Temple's bound by hand for the lowest S level of charges −3, −1, +12 with masses 5, 1, 20

Particles 1, 2 and 3 have charges −3, −1, +12 and masses 5, 1, 20, and move in continuous space. With ħ = 1,
H = p₁²/10 + p₂²/2 + p₃²/40 − 36/r₁ − 12/r₂ + 3/r₁₂,
where r₁ and r₂ are measured from particle 3 and p₃ = −p₁ − p₂.
The S sector has L = 0 and even parity. Its continuum starts at E∞ = −2592, the 1s energy of the pair (1, 3), whose reduced mass is 4. Enclose its lowest level E₁ with a single exponential, relative to the binding energy B = E∞ − E₁.

Bounds are rounded outwards (lower ones down, upper ones up). Gaps and the final percentages come from the printed numbers.

Removing the recoil. Particle 3's kinetic energy and a share of particle 1's attraction form a hydrogenic problem, so p₃²/40 − 7.2/r₁ ≥ −20 × 7.2²/2. That leaves an atom with a fixed centre:
H ≥ H′ = p₁²/10 + p₂²/2 − 28.8/r₁ − 12/r₂ + 3/r₁₂ − 518.4

The next level. Removing the positive term 3/r₁₂ lowers the first levels to −2664 (1s1s), −2610 (1s2s) and −2600 (1s3s). On 1s1s and 1s2s, r₁₂ has the matrix D ≈ [0.1256, −0.04644; −0.04644, 0.5001], and by Cauchy–Schwarz 1/r₁₂ is at least the operator that is D⁻¹ on them and 0 elsewhere (Bazley's projection). Adding 3D⁻¹ to their energies gives [−2639.265, 2.297; 2.297, −2603.788], with eigenvalues −2639.41 and −2603.64. 1s3s and the higher states stay put, so, rounding down, E₂ ≥ −2603.7. With no level in between, (H − E₁)(H + 2603.7) ≥ 0, which is Temple's E₁ ≥ ⟨H⟩ − σ²/(−2603.7 − ⟨H⟩) for a state with ⟨H⟩ < −2603.7 and variance σ².

An uncorrelated function. Take φ = exp(−144r₁ − 3r₂), with θᵢ the angle at particle i:
Hφ/φ = −2596.725 − 8.85/r₂ + 3/r₁₂ − 21.6 cos θ₃.
Here ⟨1/r₂⟩ = 3, ⟨1/r₁₂⟩ ≈ 2.998 and ⟨cos θ₃⟩ = 0, so ⟨H⟩ ≈ −2596.725 − 26.550 + 8.994 = −2614.281, which rounds up to −2614.28. Also ⟨1/r₁₂²⟩ ≈ 17.90, ⟨1/r₂²⟩ = 18, ⟨1/(r₂r₁₂)⟩ = 41904/2401, ⟨cos² θ₃⟩ = 1/3 and ⟨cos θ₃/r₁₂⟩ = 6912/117649. The covariances of 1/r₂, 1/r₁₂ and cos θ₃ are
[9.000, 8.459, 0; 8.459, 8.912, 0.05875; 0, 0.05875, 0.3333].
Weighted by the coefficients in Hφ/φ, the diagonal gives 705 + 80 + 156 and the cross terms −457, so σ² ≈ 484. Subtracting 484/10.58 gives −2660.1 ≤ E₁ ≤ −2614.28.

A correlated function. Take φ = exp(−144r₁ − 2.5r₂ − 0.55r₁₂):
Hφ/φ ≈ −2595.46 − 9.375/r₂ + 3.66/r₁₂ − 15.84 cos θ₁ − 1.375 cos θ₂ − 18 cos θ₃.
Here ⟨1/r₂⟩ ≈ 3.050, ⟨1/r₁₂⟩ ≈ 3.048, ⟨cos θ₁⟩ ≈ 0.01735, ⟨cos θ₂⟩ ≈ 0.9991 and ⟨cos θ₃⟩ ≈ 0.003816, so ⟨H⟩ ≈ −2595.46 − 28.59 + 11.16 − 0.27 − 1.37 − 0.07 = −2614.6. The covariances of 1/r₂, 1/r₁₂, cos θ₁, cos θ₂ and cos θ₃ are
[9.287, 8.736, 0.06066, −0.01192, −4.553e-5; 8.736, 9.230, −2.057e-4, −0.01185, 0.06066; 0.06066, −2.057e-4, 0.3333, −8.227e-5, −0.3329; −0.01192, −0.01185, −8.227e-5, 6.456e-5, −8.279e-5; −4.553e-5, 0.06066, −0.3329, −8.279e-5, 0.3333].
Weighted by the coefficients in Hφ/φ, the diagonal gives 816 + 124 + 84 + 0.0001 + 108 and the cross terms −780, so σ² ≈ 352. Subtracting 352/10.9 gives −2646.9 ≤ E₁ ≤ −2614.6.

For scale, a separate calculation with 111 Hylleraas terms gives −2631.0569 ≤ E₁ ≤ −2631.0538, whose upper end gives B ≈ 39.1. These are several choices of exp(−αr₁ − βr₂ + γr₁₂), some tuned on a coarse grid:
choice | α, β, γ | E₁ ≤ | σ² | E₁ ≥ | gap/B
hydrogenic | 144, 80/7, 0 | −2626.6 | 2990 | −2758 | 3.4
tuned for ⟨H⟩ at γ = 0 | 144, 8.5, 0 | −2630.7 | 1274 | −2677.9 | 1.2
tuned for Temple at γ = 0 | 144, 3, 0 | −2614.28 | 484 | −2660.1 | 1.2
tuned for ⟨H⟩ | 144, 7.5, −1.25 | −2631.0 | 436 | −2647.0 | 0.41
tuned for Temple | 144, 2.5, −0.55 | −2614.6 | 352 | −2646.9 | 0.83
exact cusps | 144, 80/7, 2.5 | −2628.84 | 7870 | −2942 | 8.0

One more term, ψ = (1 + t f) exp(−144r₁ − 2.5r₂ − 0.55r₁₂), with t chosen for the lower bound:
f | t | E₁ ≤ | σ² | E₁ ≥ | gap/B
r₁r₂ cos θ₃ | 0.079 | −2614.61 | 351 | −2646.8 | 0.82
The table leaves out f = r₁₂, r₁₂², (r₁ − r₂)², r₁r₂, r₁, r₂, r₂² and (r₁₂ − r₂), each of which removes under 3% of the lower bound's error. For f = r₁r₂ cos θ₃, in Lehmann's form, E₁ ≥ −2603.7 + ‖(H + 2603.7)ψ‖²/⟨ψ|H + 2603.7|ψ⟩ ≈ −2603.7 − (471.14 − 21.931t + 139.57t²)/(10.914 + 0.0066118t − 0.040361t²), which at t = 0.079 is at least −2646.8.

Measured from −2631.0538, that function's upper bound is 42% of B higher and its lower bound 40% lower, against 84% without repulsion. Bazley's small matrix itself gives E₁ ≥ −2639.5, which is 22% lower, and so beats every Temple bound from these one- and two-term functions.